The curvature of the energy in N for hard-core bosons on a bow tie

The bonds ⟨ij⟩ are 1–2, 1–3, 2–3, 3–4, 3–5, 4–5. N bosons, at most one to a site, have H = Σ [V nᵢnⱼ − t(bᵢ†bⱼ + bⱼ†bᵢ)]. With E(N) the lowest eigenvalue, is G = E(N + 1) + E(N − 1) − 2E(N) positive?
  (a) N = 3; t = 2; V = 1
  (b) N = 3; t = 1; V = 6
  (c) N = 3; t = 3 on 1–2, 4–5 and 2 elsewhere; V = 6

Bounds are rounded outwards (lower ones down, upper ones up). Percentages come from the rounded numbers as printed.

(a) Take N = 2. No off-diagonal element is positive, so by Perron–Frobenius some ground state is nonnegative and has every symmetry. Up to the site permutations (1 4 2 5) and (1 2), the amplitudes (with their weights) are ψ₁ on 11000 (2), ψ₂ on 10100 (4), ψ₃ on 10010 (4). The weight w counts the configurations that share an amplitude. H is symmetric for the squared norm Σ wψ², and ⟨H⟩ = Σ wψ(Hψ)/Σ wψ². On the amplitudes, H acts as
  (Hψ)₁ = ψ₁ − 4ψ₂
  (Hψ)₂ = −2ψ₁ − ψ₂ − 4ψ₃
  (Hψ)₃ = −4ψ₂ − 4ψ₃
For any positive ψ, the lowest level is a weighted average of the entry-by-entry ratios Hψ/ψ, as the overlap of ψ with that nonnegative ground state shows. So the least ratio is a lower bound (Barta), while ⟨H⟩ is an upper bound. ψ = (9, 18, 23) gives Hψ = (−63, −128, −164), with ratios of about −7, −7.11, −7.13. The least gives E(2) ≥ −164/23 ≥ −7.1305, and ⟨H⟩ = (−1134 − 9216 − 15088)/(162 + 1296 + 2116) ≤ −7.1175.

Take N = 3. The amplitudes (with their weights) are ψ₁ on 11100 (2), ψ₂ on 11010 (4), ψ₃ on 10110 (4). Now
  (Hψ)₁ = 3ψ₁ − 4ψ₂
  (Hψ)₂ = −2ψ₁ − ψ₂ − 4ψ₃
  (Hψ)₃ = −4ψ₂ − 2ψ₃
ψ = (1, 2, 2) gives Hψ = (−5, −12, −12), with ratios −5, −6, −6. The least gives E(3) ≥ −6, and ⟨H⟩ = (−10 − 96 − 96)/(2 + 16 + 16) = −101/17 ≤ −5.9411.

Take N = 4. The amplitudes (with their weights) are ψ₁ on 11110 (4), ψ₂ on 11011 (1). Now
  (Hψ)₁ = 2ψ₁ − 2ψ₂
  (Hψ)₂ = −8ψ₁ + 2ψ₂
ψ = (1, 2) gives Hψ = (−2, −4), and the ratios are all equal, so E(4) = −2.

Hence G ≥ −2 − 7.1305 − 2·(−5.9411) = 2.7517 and G ≤ −2 − 7.1175 − 2·(−6) = 2.8825, a range of 4.7% of the uncertified numerical value 2.777. So G > 0, and at any chemical potential μ strictly between 1.1894 and 3.9411, E − μN is lower at N = 3 than at 2 or 4.

(b) Take N = 2. Up to the site permutations (1 4 2 5) and (1 2), the amplitudes (with their weights) are ψ₁ on 11000 (2), ψ₂ on 10100 (4), ψ₃ on 10010 (4). Now
  (Hψ)₁ = 6ψ₁ − 2ψ₂
  (Hψ)₂ = −ψ₁ + 5ψ₂ − 2ψ₃
  (Hψ)₃ = −2ψ₂ − 2ψ₃
ψ = (3, 11, 40) gives Hψ = (−4, −28, −102), with ratios of about −1.33, −2.55, −2.55. The least gives E(2) ≥ −2.55, and ⟨H⟩ = (−24 − 1232 − 16320)/(18 + 484 + 6400) = −8788/3451 ≤ −2.5465.

Take N = 3. The amplitudes (with their weights) are ψ₁ on 11100 (2), ψ₂ on 11010 (4), ψ₃ on 10110 (4). Now
  (Hψ)₁ = 18ψ₁ − 2ψ₂
  (Hψ)₂ = −ψ₁ + 5ψ₂ − 2ψ₃
  (Hψ)₃ = −2ψ₂ + 10ψ₃
ψ = (5, 32, 11) gives Hψ = (26, 133, 46), with ratios of about 5.2, 4.16, 4.18. The least gives E(3) ≥ 133/32 ≥ 4.1562, and ⟨H⟩ = (260 + 17024 + 2024)/(50 + 4096 + 484) = 9654/2315 ≤ 4.1702.

Take N = 4. The amplitudes (with their weights) are ψ₁ on 11110 (4), ψ₂ on 11011 (1). Now
  (Hψ)₁ = 23ψ₁ − ψ₂
  (Hψ)₂ = −4ψ₁ + 12ψ₂
ψ = (3, 34) gives Hψ = (35, 396), with ratios of about 11.67, 11.65. The least gives E(4) ≥ 198/17 ≥ 11.6470, and ⟨H⟩ = (420 + 13464)/(36 + 1156) = 3471/298 ≤ 11.6477.

Hence G ≥ 11.647 − 2.55 − 2·4.1702 = 0.7566 and G ≤ 11.6477 − 2.5465 − 2·4.1562 = 0.7888, a range of 4.2% of the numerical value 0.762. So G > 0, and at any chemical potential μ strictly between 6.7202 and 7.4768, E − μN is lower at N = 3 than at 2 or 4.

(c) Take N = 2. Up to the site permutations (1 4 2 5) and (1 2), the amplitudes (with their weights) are ψ₁ on 11000 (2), ψ₂ on 10100 (4), ψ₃ on 10010 (4). Now
  (Hψ)₁ = 6ψ₁ − 4ψ₂
  (Hψ)₂ = −2ψ₁ + 3ψ₂ − 4ψ₃
  (Hψ)₃ = −4ψ₂ − 6ψ₃
ψ = (3, 10, 25) gives Hψ = (−22, −76, −190), with ratios of about −7.33, −7.6, −7.6. The least gives E(2) ≥ −38/5 = −7.6, and ⟨H⟩ = (−132 − 3040 − 19000)/(18 + 400 + 2500) ≤ −7.5983.

Take N = 3. The amplitudes (with their weights) are ψ₁ on 11100 (2), ψ₂ on 11010 (4), ψ₃ on 10110 (4). Now
  (Hψ)₁ = 18ψ₁ − 4ψ₂
  (Hψ)₂ = −2ψ₁ + 3ψ₂ − 4ψ₃
  (Hψ)₃ = −4ψ₂ + 6ψ₃
ψ = (8, 35, 23) gives Hψ = (4, −3, −2), with ratios of about 0.5, −0.09, −0.09. The least gives E(3) ≥ −2/23 ≥ −0.0870, and ⟨H⟩ = (64 − 420 − 184)/(128 + 4900 + 2116) = −135/1786 ≤ −0.0755.

Take N = 4. The amplitudes (with their weights) are ψ₁ on 11110 (4), ψ₂ on 11011 (1). Now
  (Hψ)₁ = 21ψ₁ − 2ψ₂
  (Hψ)₂ = −8ψ₁ + 12ψ₂
ψ = (4, 21) gives Hψ = (42, 220), with ratios of about 10.5, 10.48. The least gives E(4) ≥ 220/21 ≥ 10.4761, and ⟨H⟩ = (672 + 4620)/(64 + 441) = 5292/505 ≤ 10.4793.

Hence G ≥ 10.4761 − 7.6 − 2·(−0.0755) = 3.0271 and G ≤ 10.4793 − 7.5983 − 2·(−0.087) = 3.055, a range of 0.92% of the numerical value 3.033. So G > 0, and at any chemical potential μ strictly between 7.5245 and 10.5516, E − μN is lower at N = 3 than at 2 or 4.